Diffusion coefficient of a generalized exclusion process with up to 2 particles a site

Each site of an infinite chain holds 0 to 2 particles. Strings of adjacent sites change at these rates:
10 ⇌ 01: 1 both ways
11 ⇌ 02: 1 both ways
20 ⇌ 11: 1 both ways
21 ⇌ 12: 4 both ways
In equilibrium the sites are independent, and 0, 1, 2 have probabilities 1/3, 1/3, 1/3. Particles are conserved, so there is no gap: if nothing else is conserved, hydrodynamics predicts that a wave of small wave number k relaxes at the rate Dk². Bound the Green–Kubo coefficient D.

Bounds are rounded outwards (lower ones down, upper ones up). Percentages come from the printed bounds, and the one after “at least” is rounded down.

The density is 1, and the particle number's variance per site is χ = 2/3. By the Varadhan–Spohn formula, Dχ is the infimum of ΣPc(d + δG)². The sum is over the forward moves, of probability P, rate c and particle displacement d, and δG is the change in any weighted count G of local patterns. G = 0 gives Dχ ≤ (1/9) + (1/9) + (1/9) + (1/9)(4) = 7/9, so D ≤ 7/6.

Upper bounds. Let N count a pattern, with * for any site. Scaling one count optimally removes b²/A, where b = ΣPc·d·δG and A = ΣPc·δG². For G = N(12) − N(21), the flux Pc splits by (d, δG) as (1, −1): 8/81, (1, 0): 28/81, (1, 1): 22/81, (1, 2): 5/81. The distinct gains from a pattern of up to 3 sites that contains no 0, alone or less its mirror image:
G | b | A | D ≤
N(12) | 4/27 | 10/27 | 1.078
N(112) | 4/81 | 58/243 | 1.152
N(122) | 4/81 | 14/81 | 1.146
N(12) − N(21) | 8/27 | 50/81 | 0.9534
N(112) − N(211) | 8/81 | 182/729 | 1.109
N(122) − N(221) | 8/81 | 146/729 | 1.094
Together, N(12) − N(21) and N(1*2) − N(2*1) have A = [[50,−16], [−16,56]]/81 and b = (8/27, 0). The weights −A⁻¹b = (−28/53, −8/53) remove b·A⁻¹b, and give D ≤ 0.9319.

Lower bounds. Take other reversible rates a, of either sign, on the same moves, such that forward minus backward rates in a window equal h(window less its last site) − h(window less its first). Then ΣPa·δG = 0 for every G, and Cauchy–Schwarz gives Dχ ≥ (ΣPad)²/Σ(Pa²/c).
With each rule padded to 2 sites, take a = 1 for 10→01, 5 for 11→02, 5 for 20→11, 4 for 21→12. Then h = [1] + 5[2], where brackets test a pattern. So Dχ ≥ (5/3)²/(55/9), and D ≥ 15/22.
With each rule padded to 4 sites, take a = 5 for 0100→0010, 6 for 0101→0011, 3 for 0102→0012, 6 for 1100→1010, 7 for 1101→1011, 4 for 1102→1012, 3 for 2100→2010, 4 for 2101→2011, 1 for 2102→2012, 8 for 0110→0020, 11 for 0111→0021, 15 for 0112→0022, 6 for 1110→1020, 9 for 1111→1021, 13 for 1112→1022, 2 for 2110→2020, 5 for 2111→2021, 9 for 2112→2022, 8 for 0200→0110, 6 for 0201→0111, 2 for 0202→0112, 11 for 1200→1110, 9 for 1201→1111, 5 for 1202→1112, 15 for 2200→2110, 13 for 2201→2111, 9 for 2202→2112, 8 for 0210→0120, 18 for 0211→0121, 12 for 0212→0122, 18 for 1210→1120, 28 for 1211→1121, 22 for 1212→1122, 12 for 2210→2120, 22 for 2211→2121, 16 for 2212→2122. Then h = 5[*1*] + [*11] − 2[*12] + 8[*2*] + 3[*21] + 7[*22] − [1*1] + 2[1*2] + [11*] − 5[111] − 13[112] + 3[12*] + 8[121] − 5[122] + 2[2*1] + 6[2*2] − 2[21*] − 13[211] − 8[212] + 7[22*] − 5[221] − 13[222]. So Dχ ≥ (13/3)²/(2561/81), and D ≥ 351/394.

Optimizing over all patterns, or all such rates, within a window:
sites | independent choices of a | D ≥ | D ≤ | seconds
2 | 2 | 0.6818 | 0.9534 | <0.01
3 | 2 | 0.6818 | 0.9282 | 0.01
4 | 8 | 0.8914 | 0.9242 | 0.1
5 | 16 | 0.8983 | 0.9234 | 0.9
6 | 54 | 0.9178 | – | 0.5

So 0.9178 ≤ D ≤ 0.9234, a width of 0.61% of the upper bound. The uncorrelated estimate G = 0 is too high by at least 26%. With the same rates at other densities (a on 5 sites, G on 4):
density | bound from G = 0 | D ≥ | D ≤
11/91 | 0.8729 | 0.8466 | 0.8473
5/13 | 0.8637 | 0.7447 | 0.7487
21/13 | 1.955 | 1.745 | 1.786
171/91 | 2.907 | 2.849 | 2.862